Two strictly correlated electrons in a nanocrystal of 9 cubes

In continuous space, the density ρ is constant on unit cubes, listed with their lowest corners: A (0,0,0) 0.4, B (1,0,0) 0.35, C (2,0,0) 0.2, D (3,0,0) 0.1, E (0,1,0) 0.15, F (1,1,0) 0.1, G (0,0,1) 0.4, H (0,1,1) 0.2, J (1,1,1) 0.1. Pairs at distance d repel with w = 1/d. V is the least mean repulsion of any plan, a joint distribution of the 2 positions with density ρ.

Bounds on V are rounded outwards (lower ones down, upper ones up). Gaps come from the printed numbers.

With ∫rρ = (2.25, 1.55, 1.7) and ∫r²ρ = 8.000, the mean d² of a pair is at most 2(8.000 − 10.355/2) = 5.645, which would need a fixed centre of mass. As w is falling and convex in d², V ≥ 0.420.

A plan on cell centres becomes a continuous one, with the same distances, when all particles slide together across their cells. This one gives V ≤ 0.577:
probability | cells | d² | repulsion, rounded
0.2 | AC | 4 | 0.500
0.1 | AD | 9 | 0.333
0.1 | AJ | 3 | 0.577
0.15 | BG | 2 | 0.707
0.2 | BH | 3 | 0.577
0.15 | EG | 2 | 0.707
0.1 | FG | 3 | 0.577

For a lower bound, take any plan and round each coordinate up or down at random, independently and without bias, to a mesh of spacing h. That adds a variance of h²/6 on average, so if w″ ≤ κ the repulsion rises by at most κh²/6 for each pair and axis, or κh²/2 in all. Lowering 1/d to (3c² − d²)/(2c³) for d < c makes κ = 2/c³. Whatever the plan, each cell's weight goes equally to its corners, giving node occupations m. So for any potential u on the nodes, the rounded plan costs at least the mesh bound, Σmu + min(repulsion − Σu), minimized over all their configurations. For h = 1 and c = 2.3, with an optimal u rounded:
y = 0, z = 0, x = 0, 1, 2, 3, 4: m = 0.05, 0.09375, 0.06875, 0.0375, 0.0125; u = 0.203, 0.25, 0.196, 0.093, 0
y = 1, z = 0, x = 0, 1, 2, 3, 4: m = 0.06875, 0.125, 0.08125, 0.0375, 0.0125; u = 0.241, 0.291, 0.216, 0.107, 0.015
y = 2, z = 0, x = 0, 1, 2: m = 0.01875, 0.03125, 0.0125; u = 0.148, 0.186, 0.142
y = 0, z = 1, x = 0, 1, 2, 3, 4: m = 0.1, 0.14375, 0.06875, 0.0375, 0.0125; u = 0.241, 0.31, 0.216, 0.107, 0.015
y = 1, z = 1, x = 0, 1, 2, 3, 4: m = 0.14375, 0.2125, 0.09375, 0.0375, 0.0125; u = 0.258, 0.351, 0.255, 0.124, 0.032
y = 2, z = 1, x = 0, 1, 2: m = 0.04375, 0.06875, 0.025; u = 0.186, 0.227, 0.162
y = 0, z = 2, x = 0, 1: m = 0.05, 0.05; u = 0.166, 0.205
y = 1, z = 2, x = 0, 1, 2: m = 0.075, 0.0875, 0.0125; u = 0.186, 0.246, 0.162
y = 2, z = 2, x = 0, 1, 2: m = 0.025, 0.0375, 0.0125; u = 0.132, 0.152, 0.132
Rounded down, Σmu is 0.4584 and the minimum is −0.0500, with particles at (1, 0, 1) and (1, 1, 1).

Finer meshes, with upper bounds from sliding plans across cells of side h (the best of which stands for V in gap/V), give
h | nodes | c | mesh bound | κh²/2, rounded up | V ≥ | V ≤ | gap/V | time
1 | 34 | 2.3 | 0.408 | 0.083 | 0.325 | 0.577 | 52% | 0.02 s
1/2 | 153 | 2 | 0.455 | 0.032 | 0.423 | 0.502 | 16% | 0.05 s
1/3 | 412 | 2 | 0.464 | 0.014 | 0.450 | 0.488 | 7.9% | 0.3 s
1/4 | 865 | 1.9 | 0.4704 | 0.0092 | 0.4612 | 0.4830 | 4.5% | 1 s

Averages over the finest plan (uncertified):
one electron in | its partner's position | distance
A, around (0.5, 0.5, 0.5) | (1.9, 1.0, 1.2) | 2.1
B, around (1.5, 0.5, 0.5) | (0.4, 1.1, 1.3) | 2.0
C, around (2.5, 0.5, 0.5) | (0.4, 0.8, 1.0) | 2.3
D, around (3.5, 0.5, 0.5) | (0.8, 0.7, 0.9) | 2.8
E, around (0.5, 1.5, 0.5) | (1.4, 0.2, 1.1) | 2.0
F, around (1.5, 1.5, 0.5) | (0.5, 0.2, 1.2) | 2.0
G, around (0.5, 0.5, 1.5) | (1.6, 0.9, 0.3) | 2.0
H, around (0.5, 1.5, 1.5) | (1.3, 0.3, 0.4) | 2.0
J, around (1.5, 1.5, 1.5) | (0.4, 0.4, 0.4) | 2.0